A particle in a polyomino of 16 squares

· · A B · · ·
· C D E F · ·
G H I J K L M
· N O P · · ·

A to P are unit squares. Bound the lowest eigenvalue λ of the continuum −∇² in the lettered region, with ψ = 0 on its walls. Is the five-point finite-difference eigenvalue a bound here?

Bounds are rounded outwards (lower ones down, upper ones up). Gaps and percentages come from the printed bounds.

Enlarging the region lowers λ, so the enclosing 7×4 box gives λ ≥ π²(1/49 + 1/16) ≥ 0.8182. Rounding it into a disc of the same area 16 also lowers it (Faber–Krahn), so λ ≥ 2.4048²π/16 ≥ 1.135. Along a wall-to-wall chord of length ℓ, the kinetic energy is at least π²/ℓ² per unit probability. Summed over the axis-parallel chords through a point, 1/ℓ² is 1/49 + 1/16 = 65/784 in I and J; 1/16 + 1/16 = 1/8 in D and E; 1/49 + 1/9 = 58/441 in H; 1/16 + 1/9 = 25/144 in C, O and P; 1/9 + 1/9 = 2/9 in N; 1/49 + 1/4 = 53/196 in K; and no less in A, B, F, G, L and M. So λ ≥ 65π²/784 ≥ 0.8182.

The inscribed 3×3 rectangle CDEHIJNOP gives λ ≤ 2π²/9 ≤ 2.194. A better trial state mixes the normalized ground states of four rectangles, each extended by zero: u₁ on CDEHIJNOP (3×3, level 2.194), u₂ on ABDEIJOP (2×4, level 3.085), u₃ on CDEFHIJK (4×2, level 3.085) and u₄ on GHIJKLM (7×1, level 10.08). Where they overlap, (∫uᵢuⱼ, ∫∇uᵢ·∇uⱼ) is (0.722, 1.24) for u₁u₂ and u₁u₃; (0.515, 0.669) for u₁u₄; (0.720, 0.889) for u₂u₃; (0.377, 0.309) for u₂u₄; (0.521, 1.40) for u₃u₄. These are rounded to the safe side, and ψ = 10u₁ + 4u₂ + 4u₃ + u₄ has ∫ψ² ≥ 289.044 and ∫|∇ψ|² ≤ 582.1, so λ ≤ 2.014.

Hersch's method gives each shared edge its own number p, and adds p∫ψ² over that edge to the energy on one side and −p∫ψ² on the other, which changes nothing in total. Each square then separates into intervals with these Robin coefficients at their ends (∞ at walls), and λ is at least the lowest square's level. The table gives each interval's two coefficients and its ground state, with rounded constants and coordinates measured within the square, and adds up the exact levels, each rounded down.

square | x ends: ground state | y ends: ground state | level ≥
A | (∞, 0.05): sin(1.60x) | (−1.33, ∞): sinh(1.03(1−y)) | 2.566 − 1.058 = 1.508
B | (−0.05, ∞): sin(1.54(1−x)) | (−1.27, ∞): sinh(0.925(1−y)) | 2.366 − 0.856 = 1.510
C | (∞, −0.99): sin(0.173x) | (−0.45, ∞): sin(1.22(1−y)) | 0.029 + 1.479 = 1.508
D | (0.99, 0.09): cos(0.920x − 0.82) | (−0.18, 1.33): sin(0.806(1−y) + 0.54) | 0.845 + 0.649 = 1.494
E | (−0.09, 1.19): cos(0.847x + 0.11) | (−0.07, 1.27): cos(0.884y + 0.079) | 0.716 + 0.781 = 1.497
F | (−1.19, ∞): sinh(0.769(1−x)) | (−0.17, ∞): sin(1.45(1−y)) | −0.593 + 2.115 = 1.522
G | (∞, −2.91): sinh(2.89x) | (∞, ∞): sin(πy) | −8.365 + 9.869 = 1.504
H | (2.91, −0.6): sin(0.562x + 0.19) | (0.92, 0.45): cos(1.09y − 0.70) | 0.315 + 1.191 = 1.506
I | (0.6, 0.19): cos(0.841x − 0.62) | (0.73, 0.18): cos(0.888y − 0.69) | 0.708 + 0.788 = 1.496
J | (−0.19, 1.24): sin(0.772(1−x) + 0.56) | (1.14, 0.07): cos(0.950y − 0.88) | 0.596 + 0.902 = 1.498
K | (−1.24, 2.89): sinh(1.13(1−x) + 0.41) | (∞, 0.17): sin(1.67y) | −1.283 + 2.795 = 1.512
L | (−2.89, 2.91): sinh(2.89(1−x) + 2.8) | (∞, ∞): sin(πy) | −8.352 + 9.869 = 1.517
M | (−2.91, ∞): sinh(2.89(1−x)) | (∞, ∞): sin(πy) | −8.365 + 9.869 = 1.504
N | (∞, −0.54): sin(1.12x) | (∞, −0.92): sin(0.486y) | 1.259 + 0.236 = 1.495
O | (0.54, 0.25): cos(0.851x − 0.57) | (∞, −0.73): sin(0.876y) | 0.724 + 0.767 = 1.491
P | (−0.25, ∞): sin(1.39(1−x)) | (∞, −1.14): sinh(0.657y) | 1.941 − 0.432 = 1.509

Hence λ ≥ 1.491, set by O. Subdividing tightens this. Each row below uses the optimal p on its grid for the lower bound, and Rayleigh–Ritz with piecewise biquadratic functions for the upper one. Graded parts grow as 1:3:5:… from both ends.

parts per side | numbers p | functions | lower | upper | gap/upper | time
1 | 21 | 43 | 1.499 | 1.632 | 8.1% | 8 ms
2 equal | 106 | 213 | 1.546 | 1.619 | 4.5% | 20 ms
4 equal | 468 | 937 | 1.578 | 1.613 | 2.2% | 50 ms
8 equal | 1960 | 3921 | 1.594 | 1.610 | 0.99% | 0.2 s
8 graded | 1960 | 3921 | 1.6007 | 1.6085 | 0.48% | 0.2 s
16 graded | 8016 | 16033 | 1.6060 | 1.6083 | 0.14% | 1.0 s

The certificate's 1.491 closes 75% of the gap between Faber–Krahn's 1.135 and the upper bound 1.6083.

On a box, the five-point Laplacian always underestimates λ. On this region it gives, in floating point:

spacing | inner points | eigenvalue | verdict
1/2 | 43 | 1.6806 | too high
1/3 | 112 | 1.6563 | too high
1/4 | 213 | 1.6430 | too high
1/6 | 511 | 1.6297 | too high
1/8 | 937 | 1.6233 | too high
1/12 | 2173 | 1.6172 | too high
1/16 | 3921 | 1.6144 | too high
1/24 | 8953 | 1.6119 | too high

So it is not a lower bound here.